Classical spins with pseudo-dipolar and Dzyaloshinskii–Moriya terms on the trillium lattice, with J₁, P₁ and D₁

The infinite trillium lattice has sites (2,1,−1), (0,0,0), (−1,2,1), (1,−1,2), repeated with periods (4,0,0), (0,4,0) and (0,0,4), with metric R² = x² + y² + z². Each site has a classical unit vector S in three dimensions, and each pair of class 1 has the energy J₁ S·S′ + P₁(n·S)(n·S′) + D₁ n·(S×S′). For the separation (x, y, z) from S to S′, n is the shortest integer vector along it.

class | R² | example | pairs per site
1 | 6 | (2,1,−1) to (0,0,0) | 3

Bound the ground-state energy per site, E₀, for (J₁, P₁, D₁) = (−4, −1, −3), (1, 1, −3), (5, 3, −1) and (−5, −2, 3).

Decimal bounds are rounded outwards (lower ones down, upper ones up). Gaps come from the printed bounds.

The Luttinger–Tisza method relaxes |S| = 1 on every site to ⟨|S|²⟩ = 1 on average. The energy is then a quadratic form in Fourier modes, so E₀ ≥ min λ(k), where λ is the lowest eigenvalue of Λ = ½ Σ M e^(ik·r), summed over the separations r from one sublattice to another, with M the matrix of a bond S·MS′. Here k·r = ux + vy + wz, and the sublattices are those of (0,0,0), (1,−1,2), (2,1,−1) and (−1,2,1). The entries of Λ are too long to list.

Symmetric points of the zone, with some exact eigenvalues, are:
k₁ = (0°, 0°, 0°): 2D₁ − J₁ − 5P₁ (×3), P₁ − J₁ − 2D₁ (×2), 4P₁ + 4D₁ − J₁, and six more
k₂ = (45°, 0°, 0°)
k₃ = (45°, 45°, 0°): −J₁ − 2P₁ (×2), and ten more
k₄ = (45°, 45°, 45°): 4P₁ + 2D₁ (×4), and eight more

For (−4, −1, −3), the largest singular value of M is 10 in class 1, so term by term E₀ ≥ −3·10 = −30.
In floating point, λ = −18.0644, −19.8130, −15.1120, −10 at the symmetric points. The least found is −22.3447, at k = (14.6°, 14.6°, 14.6°). A grid of N steps along each reciprocal period misses at most B(2π/N)²/8, where B sums bounds on Λ's second derivatives in those phases. With B = 63/4, the grids N = 8, 64, 8192 (refined only where needed, in interval arithmetic) have the least λ = −22.2687, −22.3439, −22.34467, and so prove E₀ ≥ −23.5, −22.363, −22.3447, in 40 s.
Coplanar spins at azimuth k·r + φ on the site at r (one φ for each sublattice), with k = (14.4°, 14.4°, 14.4°), φ = (0°, 0°, 0°, 0°), all at polar angle 90° (as whenever none is given), turning right-handedly about (1,1,1) and averaged over a common phase, have energies per site, coupling by coupling, of (−9.8653, −5.4510, −6.8905) and E ≤ −22.2068. So −22.3447 ≤ E₀ ≤ −22.2068. Relative to the size of the upper bound, the gaps were 35% (terms) and 0.62% (Luttinger–Tisza).

For (1, 1, −3), the largest singular value of M is √55 in class 1, so term by term E₀ ≥ −3·√55 ≥ −22.25.
Here λ = −12, −12.0764, −10.4499, −10.3578 at the symmetric points. The least found is −13.2886, at k = (24.5°, 0°, 0°). With B = 99/8, the grids N = 8, 64, 8192 have the least λ = −13.2738, −13.2872, −13.28856, and so prove E₀ ≥ −14.23, −13.303, −13.2886, in 10 s. The eigenvector there is elliptical, with axis ratio 0.70 on the first sublattice.
Noncoplanar spins, optimized in the 16-site cell with periods (4,0,0), (0,4,0), (0,0,16) (directions not listed), have energies (−0.3169, −2.2023, −10.6713) and E ≤ −13.1905. So −13.2886 ≤ E₀ ≤ −13.1905. The gaps were 69% (terms) and 0.74% (Luttinger–Tisza).

For (5, 3, −1), the largest singular value of M is 23 in class 1, so term by term E₀ ≥ −3·23 = −69.
Here λ = −22, −27.0614, −18.7933, −17.3693 at the symmetric points. The least found is −27.9107, at k = (18.2°, 18.2°, 0°). With B = 225/8, the grids N = 8, 64 have the least λ = −27.8741, −27.9105, and so prove E₀ ≥ −30.1, −27.945, in 10 s. The eigenvector there would need |S|² = (0.93, 0.93, 1.07, 1.07) on the sublattices.
Noncoplanar spins, optimized in the 12-site cell with periods (4,0,0), (0,4,0), (0,0,12) (directions not listed), have energies (−6.1661, −20.6119, −0.6978) and E ≤ −27.4758. So −27.945 ≤ E₀ ≤ −27.4758. The gaps were 151% (terms) and 1.7% (Luttinger–Tisza).

For (−5, −2, 3), the largest singular value of M is 17 in class 1, so term by term E₀ ≥ −3·17 = −51.
Here λ = −27.2481, −24.9133, −21.2916, −13.1774 at the symmetric points. The least found is −30.4964, at k = (14.5°, 14.5°, 0°). With B = 177/8, the grids N = 8, 64, 8192 have the least λ = −30.4619, −30.4938, −30.49638, and so prove E₀ ≥ −32.2, −30.521, −30.4964, in 30 s. The eigenvector there would need |S|² = (1.03, 1.03, 0.97, 0.97) on the sublattices.
Coplanar spins with k = (−11.7°, 11.7°, −11.7°), φ = (0°, 0°, 0°, 0°), turning right-handedly about (1,−1,1) and averaged over a common phase, have energies (−13.20021, −11.26656, −5.85147) and E ≤ −30.3182. So −30.4964 ≤ E₀ ≤ −30.3182. The gaps were 68% (terms) and 0.59% (Luttinger–Tisza).